A biaxial molecular magnet of spin 10 in a field along its medium axis: bounds from sums of squares

A giant spin has the anisotropy D S_z² + E′(S_x² − S_y²), with D = −1 and E′ = −0.2, so that z is its easy axis and y its hard one. The Zeeman field is (20, 0, 0). On the 21 states of S = 10, with [S_x, S_y] = iS_z,
H = −0.2 S_x² + 0.2 S_y² − S_z² − 20 S_x.
Bound the lowest eigenvalue E.

Bounds are rounded outwards (lower ones down, upper ones up). Gaps and percentages come from the printed numbers, unless stated otherwise.

A coherent state along the unit vector n has ⟨S_x²⟩ = 95 n_x² + 5, so ⟨H⟩ = −19 n_x² + 19 n_y² − 95 n_z² − 200 n_x − 5. At n = (1, 0, 0), E ≤ −224.00. At the unrounded minimum the curvatures of ⟨H⟩/S are 4.800 and 27.60, so harmonic fluctuations would lower its −224.000 by (√27.60 − √4.800)²/4, to −226.345 (uncertified). With m the projection on the unrounded best n, the states m = 9 and 8 lie 16.2 and 32.8 above m = 10, and |⟨10|H|8⟩| ≈ 8.27. Mixing m ≥ 8 gives E ≤ −225.967, m ≥ 6 gives E ≤ −226.257 and m ≥ 2 gives E ≤ −226.292.

Berezin–Lieb. H is an integral over coherent-state projectors, which resolve the identity, of a function found by S_x → 11 n_x and S_x² → 11·11.5 n_x² − 5.5. So E is at least that function's minimum on the sphere. The function is −25.3 n_x² + 25.3 n_y² − 126.5 n_z² − 220 n_x + 5.5. Adding 135.355 (n² − 1) and completing squares, E ≥ 5.5 − 135.355 − 110²/110.055 ≥ −239.81.

Real squares. Adding 1.15 times the Casimir S_x² + S_y² + S_z² = 110 gives H + 126.5 = 0.95 S_x² + 1.35 S_y² + 0.15 S_z² − 20 S_x. Completing each square, E ≥ −126.5 − 10²/0.95 ≥ −231.77. Equality would need the sharp values S_x ≈ 10.5, S_y = 0 and S_z = 0, against ΔS_y ΔS_z ≥ |⟨S_x⟩|/2 ≈ 5.25.

Complex squares are positive too, and bring in the commutators:
A = 0.998 S_x − 9.737, A†A = 0.996004 S_x² − 19.435052 S_x + 94.809169,
B = 0.198 S_z − 0.526 iS_y, B†B = 0.276676 S_y² + 0.039204 S_z² − 0.104148 S_x.
With 1.198 times the Casimir,
H + 131.78 = 0.998 S_x² + 1.398 S_y² + 0.198 S_z² − 20 S_x = A†A/0.998 + B†B/0.198 + r S_y² − 9.737²/0.998,
where r = 1.398 − 0.526²/0.198 ≈ 0.00065 > 0. So E ≥ −131.78 − 9.737²/0.998 ≥ −226.78.

Diagonalization gives E ≤ −226.29215, which is about 2.29 below the best coherent state's −224.000. Gaps are shares of that 2.29. The ground state's unrounded moments give ⟨A†A/0.998⟩ ≈ 0.37, ⟨B†B/0.198⟩ ≈ 0.12 and ⟨r S_y²⟩ ≈ 0.0015. The harmonic estimate is too low by 2.3%. The best sums of squares of polynomials of degree d in the spin give these bounds, beside the (uncertified) moments of their dual solutions. Each row has its own certificate, which isn't printed, so d = 1 can beat the rounded squares above.
d | operators | E ≥ | gap | ⟨S_x²⟩ | ⟨S_y²⟩ | ⟨S_z²⟩ | ⟨S_x⟩ | time
1 | 4 | −226.77799 | 21% | 95.20 | 1.84 | 12.96 | 9.76 | 30 ms
2 | 9 | −226.29225 | 0.0044% | 97.03 | 2.27 | 10.70 | 9.83 | 50 ms
exact | – | −226.29216 | – | 97.03 | 2.27 | 10.70 | 9.83 | –

For other spins, with the linear terms multiplied by S/10, the energy, that scale and each method's gap are below. The row S = 10 uses the figures above, and the others unrounded ones.
S | E ≤ | scale | Berezin–Lieb | real squares | d = 1 | d = 2
5/2 | −15.15 | 0.406 | 969% | 341% | 83% | ≤0.01%
5 | −58.00 | 1.01 | 678% | 275% | 41% | ≤0.01%
10 | −226.29 | 2.29 | 590% | 239% | 21% | 0.0044%
20 | −892.94 | 4.94 | 543% | 219% | 11% | ≤0.01%
40 | −3546.31 | 10.3 | 519% | 208% | 5.7% | ≤0.01%